Ising model on the sodalite net, with J₁, J₂, J₃, J₄ and J₅

The infinite sodalite net has sites (2,1,0), (1,2,0), (2,0,1), (0,2,1), (1,0,2), (0,1,2), repeated with periods (2,2,2), (2,−2,2) and (−2,2,2), with metric R² = x² + y² + z². Each site has a spin σ = ±1, and H = Σ J σᵢσⱼ, counting each pair once, with couplings labelled by symmetry class.

class | R² | example | pairs per site
1 | 2 | (2,1,0) to (1,2,0) | 2
2 | 4 | (2,−1,0) to (2,1,0) | 1
3 | 6 | (1,2,0) to (2,0,1) | 4
4 | 8 | (2,1,0) to (0,1,2) | 2
5 | 10 | (−2,1,0) to (1,2,0) | 4

Bound the ground-state energy per site, E₀, for (J₁, J₂, J₃, J₄, J₅) = (−20, 6, 10, 3, 5), (−8, 4, 1, 1, 4), (8, 5, 6, 4, 7), (4, 2, 2, −1, −1) and (12, −4, 6, 5, −11).

With spatial averages C = ⟨σᵢσⱼ⟩, the energy per site is E = 2J₁C₁ + J₂C₂ + 4J₃C₃ + 2J₄C₄ + 4J₅C₅. An inequality that holds in every state of a small cluster can be averaged over all the cluster's symmetry images. That makes it a linear constraint on these moments in any configuration, periodic or not. Below, a, b, c, … are the values on a cluster's sites, in order, and brackets give the classes of their pairs. Each step adds a constraint that the last optimum violates, and minimizes E again. The steps were picked from a wider search, with the final certificate known.

For (−20, 6, 10, 3, 5), E = −40C₁ + 6C₂ + 40C₃ + 6C₄ + 20C₅. Term by term, E ≥ −112 at the moments (C₁, C₂, C₃, C₄, C₅) = (1, −1, −1, −1, −1).
On the triangle a (2,1,0), b (1,2,0), c (2,0,1) [ab, ac in class 1; bc in 3], ⟨(b+c−a)²⟩ = 3 − 4C₁ + 2C₃ ≥ 1, as the sum is odd, so L₁ = 1 − 2C₁ + C₃ ≥ 0. It was −2 at the last optimum; now linear programming gives E ≥ −72 at (0, −1, −1, −1, −1).
On the equilateral triangle a (1,2,0), b (2,0,1), c (0,1,2) [all pairs in class 3], (a+b+c)² ≥ 1 gives L₂ = 1 + 3C₃ ≥ 0. It was −2; now E ≥ −176/3 at (1/3, −1, −1/3, −1, −1).
On (2,−1,0), (1,2,0), (3,2,0) [bc in 2; ab, ac in 5], (a+b+c)² ≥ 1 gives L₃ = 1 + C₂ + 2C₅ ≥ 0. It was −2; now E ≥ −140/3 at (1/3, 1, −1/3, −1, −1).
On (1,−2,0), (2,1,0), (1,0,2) [bc in 3; ac in 4; ab in 5], (a+b+c)² ≥ 1 gives L₄ = 1 + C₃ + C₄ + C₅ ≥ 0. It was −4/3; now E ≥ −116/3 at (1/3, 1, −1/3, 1/3, −1).
On (2,−1,0), (2,1,0), (1,2,0) [bc in 1; ab in 2; ac in 5], (a−b+c)² ≥ 1 gives L₅ = 1 − C₁ − C₂ + C₅ ≥ 0. It was −4/3; now E ≥ −340/9 at (1/3, 1/9, −1/3, −1/9, −5/9).
On a (2,0,−1), b (2,1,0), c (1,2,0), d (3,2,0), e (2,0,1) [ab, bc, bd, be in 1; ae, cd in 2; ac, ad, ce, de in 3], ⟨(a−b+c+d+e)²⟩ = 5 − 8C₁ + 4C₂ + 8C₃ ≥ 1, so L₆ = 1 − 2C₁ + C₂ + 2C₃ ≥ 0. It was −2/9; now E ≥ −69/2 at (1/4, 1/6, −1/3, −1/12, −7/12).
On a (2,−1,0), b (2,1,0), c (1,2,0), d (3,2,0), e (2,0,1) [ae, bc, bd, be in 1; ab, cd in 2; ce, de in 3; ac, ad in 5], ⟨(a−b+c+d+e)²⟩ = 5 − 4C₁ + 4C₃ + 4C₅ ≥ 1, so L₇ = 1 − C₁ + C₃ + C₅ ≥ 0. It was −1/6; now E ≥ −100/3 at (1/3, 1/3, −1/3, −1/3, −1/3).
The certificate is E + 100/3 = (1/3)L₂ + 6L₄ + 7L₅ + 13L₆ + 7L₇, in which no term is negative. From above, a search of periodic cells suggests σ = −1 only at (2,0,−3), (0,−1,−2), (−1,0,−2), (1,0,−2), (0,1,−2), (0,−2,−1), (0,2,−1), (1,−2,0), (−1,2,0), (1,2,0), (3,2,0), (0,−2,1), (0,2,1), (0,−1,2), (−1,0,2), (1,0,2), (0,1,2), (−2,0,3), (2,0,3), (2,−1,4), (−2,1,4), (2,1,4), (2,3,4), (2,0,5), with periods (4,4,0), (4,−4,0), (4,0,8) (48-site cell). Per cell 32 of 96, 16 of 48, 128 of 192, 64 of 96 and 128 of 192 pairs are antiparallel, which matches the optimum, so E₀ = −100/3.
Relative to the ordering energy (a uniformly random configuration’s energy minus this one’s), 100/3, the gap went 236%, 116%, 76%, 40%, 16%, 13%, 3.5%, 0, and dropping one constraint reopens it to 2.0% (L₂), 12% (L₄), 12% (L₆) or 3.5% (L₇). Dropping just L₅ costs nothing. For general couplings the multipliers are (J₁ − J₂ + 4J₃ − J₄ − 2J₅)/3 on L₂, 2J₄ on L₄, J₄ − J₁ − J₂ − 2J₅ on L₅, J₄ − J₁ − 2J₅ on L₆ and J₁ + J₂ − 3J₄ + 6J₅ on L₇. Varying J₄ alone, the proof holds for 0 ≤ J₄ ≤ 4.

For (−8, 4, 1, 1, 4), E = −16C₁ + 4C₂ + 4C₃ + 2C₄ + 16C₅. With L₁ to L₇, E ≥ −62/3 at (1, −1/3, 1, −1, −1/3).
On (1,−2,0), (2,1,0), (2,0,1) [bc in 1; ac in 3; ab in 5], (a+b−c)² ≥ 1 gives L₈ = 1 − C₁ − C₃ + C₅ ≥ 0. It was −4/3; now E ≥ −17 at (1/2, 0, 0, −1/2, −1/2).
On a (2,1,0), b (−1,2,0), c (1,2,0), d (2,3,0), e (2,0,1), f (1,0,2), g (0,1,2) [ac, ae, cd, ef, fg in 1; ad, bc in 2; af, bg, ce, cg, eg in 3; ag, cf in 4; ab, bd, de in 5; bf, dg in a further class 6, with R² = 12; be, df in a further class 7, with R² = 14], ⟨(a+b−c+d+e−f+g)²⟩ = 7 − 6C₁ − 2C₃ + 4C₄ + 6C₅ ≥ 1, so L₉ = 3 − 3C₁ − C₃ + 2C₄ + 3C₅ ≥ 0. It was −1; now E ≥ −16 at (1/2, 0, 0, 0, −1/2).
The certificate is E + 16 = (11/3)L₃ + (10/3)L₅ + (11/3)L₆ + (7/3)L₈ + L₉. Take σ = −1 only where x − y + z ≡ 1, 3 mod 8 (24-site cell). Per cell 12 of 48, 12 of 24, 48 of 96, 24 of 48 and 72 of 96 pairs are antiparallel, which matches the optimum, so E₀ = −16.
Relative to the ordering energy, 16, the gap went 29%, 6.3%, 0, and dropping one constraint reopens it to 25% (L₃), 4.2% (L₈) or 6.3% (L₉). Dropping just L₅ or L₆ costs nothing. As C₄ = −(1/6)L₃ − (1/3)L₅ − (1/6)L₆ − (5/6)L₈ + (1/2)L₉, any configuration within ε of E₀ has −(5/14)ε ≤ C₄ ≤ (1/2)ε.

For (8, 5, 6, 4, 7), E = 16C₁ + 5C₂ + 24C₃ + 8C₄ + 28C₅. With L₁ to L₉, E ≥ −133/3 at (−1, 1, −1/3, 1/3, −1).
On the sites of L₈, (a+b+c)² ≥ 1 gives L₁₀ = 1 + C₁ + C₃ + C₅ ≥ 0. It was −4/3; now E ≥ −29 at (−1, −1, 0, −1, 0).
On the sites of L₁, (a+b+c)² ≥ 1 gives L₁₁ = 1 + 2C₁ + C₃ ≥ 0. It was −1; now E ≥ −27 at (−1/3, −1/3, −1/3, −1/3, −1/3).
On a (1,0,−2), b (2,−1,0), c (2,1,0), d (1,2,0), e (2,0,1) [be, cd, ce in 1; bc in 2; ab, ac, de in 3; ad in 4; ae, bd in 5], ⟨(a+b+c+d+e)²⟩ = 5 + 6C₁ + 2C₂ + 6C₃ + 2C₄ + 4C₅ ≥ 1, so L₁₂ = 2 + 3C₁ + C₂ + 3C₃ + C₄ + 2C₅ ≥ 0. It was −4/3; now E ≥ −25 at (0, 1/3, −1/3, 0, −2/3).
On a (2,0,−1), b (2,−1,0), c (1,2,0), d (3,2,0), e (0,2,1), f (3,0,2), add these lines, whose means follow the arrows:
  ab − ce → 0, in class 1
  ac + bf → 2C₃
  2(bd + de) + af + bc → 6C₅
  cf − ae → 0, in class 6
  be − ef → 0, in class 7
Over 2⁶ states the least sum is −4, so L₁₃ = 2 + C₃ + 3C₅ ≥ 0. It was −1/3; now E ≥ −211/9 at (−1/9, 5/9, −1/3, −1/9, −5/9).
The certificate is E + 211/9 = (1/9)L₂ + (5/2)L₄ + (1/2)L₅ + (11/2)L₁₂ + (14/3)L₁₃. Take σ = −1 only at (1,2,−4), (3,2,−4), (2,0,−3), (1,0,−2), (3,0,−2), (2,0,−1), (1,2,0), (3,2,0), (0,2,1), (0,1,2), (0,3,2), (2,0,3), (2,1,4), (2,3,4), (2,0,5), (0,1,6), (0,3,6), (0,2,7), with periods (4,0,0), (0,4,0), (0,0,12) (36-site cell). Per cell 40 of 72, 8 of 36, 96 of 144, 40 of 72 and 112 of 144 pairs are antiparallel, which matches the optimum, so E₀ = −211/9.
Relative to the ordering energy, 211/9, the gap went 89%, 24%, 15%, 6.6%, 0, and dropping one constraint reopens it to 0.24% (L₂), 5.3% (L₄), 15% (L₁₂) or 6.6% (L₁₃). Dropping just L₅ costs nothing. The simpler choice of σ = −1 only at (1,2,0), (3,2,0), (2,0,1), (0,1,2), (0,3,2), (2,0,3), with periods (4,0,0), (0,4,0), (0,0,4) (12-site cell) has moments (−1, 1, 1, −1, −1), so the certificate's nonzero term is L₂ = 4, and it lies (1/9)·4 = 4/9 above the lower bound.

For (4, 2, 2, −1, −1), E = 8C₁ + 2C₂ + 8C₃ − 2C₄ − 4C₅. With L₁ to L₁₃, E ≥ −40/3 at (−1/3, −1, −1/3, 1, 1).
On the sites of L₄, (b+c−a)² ≥ 1 gives L₁₄ = 1 + C₃ − C₄ − C₅ ≥ 0. It was −4/3; now E ≥ −32/3 at (−1/3, −1, −1/3, −1/3, 1).
On the sites of L₃, (b+c−a)² ≥ 1 gives L₁₅ = 1 + C₂ − 2C₅ ≥ 0. It was −2; now E ≥ −76/9 at (−1/3, −7/9, −1/3, 5/9, 1/9).
On (2,−1,0), (2,1,0), (2,0,1) [ac, bc in 1; ab in 2], (a+b+c)² ≥ 1 gives L₁₆ = 1 + 2C₁ + C₂ ≥ 0. It was −4/9; now E ≥ −8 at (−1/3, −1/3, −1/3, 1/3, 1/3).
On the sites of L₆, ⟨(a+b+c+d+e)²⟩ = 5 + 8C₁ + 4C₂ + 8C₃ ≥ 1, so L₁₇ = 1 + 2C₁ + C₂ + 2C₃ ≥ 0. It was −2/3; now E ≥ −22/3 at (−1/3, 1/3, −1/3, 0, 2/3).
On the sites of L₇, ⟨(b+c+d+e−a)²⟩ = 5 + 4C₁ + 4C₃ − 4C₅ ≥ 1, so L₁₈ = 1 + C₁ + C₃ − C₅ ≥ 0. It was −1/3; now E ≥ −7 at (−1/2, 0, 0, 1/2, 1/2).
On a (2,0,−1), b (2,1,0), c (1,2,0), d (3,2,0), e (2,0,1), f (0,2,1), g (1,0,2), add:
  ab + bc + bd + be + cf + eg → 6C₁
  ac + ad + de − fg → 2C₃
  −(cg + ef) → −2C₄
  −(ag + df) → −2C₅
Over 2⁷ states the least sum is −4, so L₁₉ = 2 + 3C₁ + C₃ − C₄ − C₅ ≥ 0. It was −1/2; now E ≥ −20/3 at (−1/3, 0, −1/6, 1/3, 1/2).
The certificate is E + 20/3 = (4/3)L₁₄ + 2L₁₇ + 2L₁₈ + (2/3)L₁₉. Take σ = −1 only at (−1,0,−2), (1,0,−2), (0,3,−2), (0,−2,−1), (−2,0,−1), (2,0,−1), (0,2,−1), (0,−2,1), (−2,0,1), (2,0,1), (0,2,1), (0,−1,2), (3,0,2), (0,1,2), (1,4,2), (1,−2,4), (2,−1,4), (−2,1,4), (2,1,4), (−1,2,4), (1,2,4), (3,2,4), (2,3,4), (0,1,6), with periods (4,4,0), (4,−4,0), (4,0,8) (48-site cell). Per cell 64 of 96, 16 of 48, 128 of 192, 32 of 96 and 64 of 192 pairs are antiparallel, and the moments are (−1/3, 1/3, −1/3, 1/3, 1/3), so E₀ = −20/3.
Relative to the ordering energy, 20/3, the gap went 100%, 60%, 27%, 20%, 10%, 5.0%, 0, and dropping one constraint reopens it to 10% (L₁₄), 20% (L₁₇), 10% (L₁₈) or 5.0% (L₁₉). The simpler choice of σ = −1 only at (1,0,−2), (0,1,−2), (0,2,−1), (3,2,0), (2,0,1), (0,2,1), (−1,0,2), (3,0,2), (0,1,2), (0,3,2), (2,1,4), (0,2,5), with periods (0,4,0), (4,0,−4), (2,2,6) (24-site cell) has moments (−1/6, 0, −1/3, 1/6, 1/2), so the certificate's nonzero term is L₁₉ = 1/2, and it lies (2/3)·(1/2) = 1/3 above the lower bound.

For (12, −4, 6, 5, −11), E = 24C₁ − 4C₂ + 24C₃ + 10C₄ − 44C₅. With L₁ to L₁₉, E ≥ −58 at (−1, 1, 1, −1, 1).
On a (2,0,−1), b (0,2,−1), c (2,−1,0), d (2,1,0), e (−1,2,0), f (1,2,0), g (3,2,0), k (2,3,0), l (2,0,1), m (0,2,1), o (0,−1,2), p (−1,0,2), r (1,0,2), s (3,0,2), t (0,1,2), u (0,3,2), v (2,0,3), w (0,2,3), add:
  10(df + dl + fm + lr + mt + rt) + ad + bf + cl + dg + em + fk + ls + mu + or + pt + rv + tw − 2(ac + be + gk + op + sv + uw) → 60C₁
  −(al + bm + cd + dk + ef + fg + lv + mw + ot + pr + rs + tu) → −12C₂
  6(dm + dr + fl + ft + lt + mr) + af + bd + cr + ds + et + fu + gl + km + lo + mp + rw + tv → 48C₃
  4(dt + fr + lm) + 2(ab + co + ep + gs + ku + vw) → 24C₄
  −4(ak + as + bg + bu + cg + cv + ek + ew + os + ow + pu + pv) − 5(ar + bt + cf + de + dv + fw + gm + kl + lp + mo + ru + st) → −108C₅
Over 2¹⁸ states the least sum is −84, so L₂₀ = 7 + 5C₁ − C₂ + 4C₃ + 2C₄ − 9C₅ ≥ 0. It was −6; now E ≥ −433/12 at (−1/16, −5/24, −1/3, −1, 19/48).
On a (2,1,0), b (1,2,0), c (2,0,1), d (0,2,1), e (1,0,2) [ab, ac, bd, ce in 1; ad, ae, bc, de in 3; be, cd in 4], ⟨(a+b+c+d+e)²⟩ = 5 + 8C₁ + 8C₃ + 4C₄ ≥ 1, so L₂₁ = 1 + 2C₁ + 2C₃ + C₄ ≥ 0. It was −19/24; now E ≥ −538/15 at (7/30, 2/15, −1/3, −4/5, 17/30).
On a cluster of 18 sites, optimized weights (not listed), checked on all 2¹⁸ states, give L₂₂ = 20 + 9C₁ − 2C₂ + 12C₃ + 5C₄ − 28C₅ ≥ 0. It was −61/30; now E ≥ −458/13 at (−7/39, 17/39, −1/3, 1/39, 19/39).
On the sites of L₂₀, add:
  6(df + dl + fm + lr + mt + rt) + 2(ad + bf + cl + dg + em + fk + ls + mu + or + pt + rv + tw) − 3(ac + be + gk + op + sv + uw) → 42C₁
  −(al + bm + cd + dk + ef + fg + lv + mw + ot + pr + rs + tu) → −12C₂
  2(af + ag + bd + bk + cr + cs + dm + dr + ds + et + eu + fl + ft + fu + gl + km + lo + lt + mp + mr + ov + pw + rw + tv) → 48C₃
  ab + co + ep + gs + ku + vw → 6C₄
  −3(ak + ar + as + bg + bt + bu + cf + cg + cv + de + dv + ek + ew + fw + gm + kl + lp + mo + os + ow + pu + pv + ru + st) → −72C₅
Over 2¹⁸ states the least sum is −60, so L₂₃ = 10 + 7C₁ − 2C₂ + 8C₃ + C₄ − 12C₅ ≥ 0. It was −8/13; now E ≥ −246/7 at (−5/21, 1/21, −5/21, −1/21, 11/21).
The certificate is E + 246/7 = (12/7)L₁₈ + (16/7)L₂₀ + (12/7)L₂₁ + (5/7)L₂₂ + (1/7)L₂₃. Take σ = −1 only at (2,0,−1), (0,2,−1), (1,−2,0), (2,1,0), (−1,2,0), (2,3,0), (0,−2,1), (−2,0,1), (1,0,2), (3,0,2), (0,1,2), (0,3,2), with periods (4,4,0), (4,0,4), (0,4,4) (24-site cell). Per cell 36 of 48, 12 of 24, 48 of 96, 24 of 48 and 24 of 96 pairs are antiparallel, and the moments are (−1/2, 0, 0, 0, 1/2), so −246/7 ≤ E₀ ≤ −34. The gap, (5/7)·(3/2) + (1/7)·(1/2) = 8/7, comes from L₂₂ = 3/2 and L₂₃ = 1/2. The search did not close it.
Relative to the ordering energy, 34, the gap went 71%, 6.1%, 5.5%, 3.6%, 3.4%, and dropping one constraint widens it to 15% (L₂₀), 6.0% (L₂₁), 5.5% (L₂₂) or 3.6% (L₂₃). Dropping just L₁₈ costs nothing. The simpler choice of σ = −1 only where z ≡ 0 mod 3 (18-site cell) has moments (1/9, 5/9, −1/3, 1/9, 5/9), so the certificate's nonzero terms are L₁₈ = 2/9, L₂₀ = 8/9, L₂₁ = 2/3, L₂₂ = 8/9 and L₂₃ = 4/9, and it lies (12/7)·(2/9) + (16/7)·(8/9) + (12/7)·(2/3) + (5/7)·(8/9) + (1/7)·(4/9) = 268/63 above the lower bound.

The searches whose results were kept took 2 s.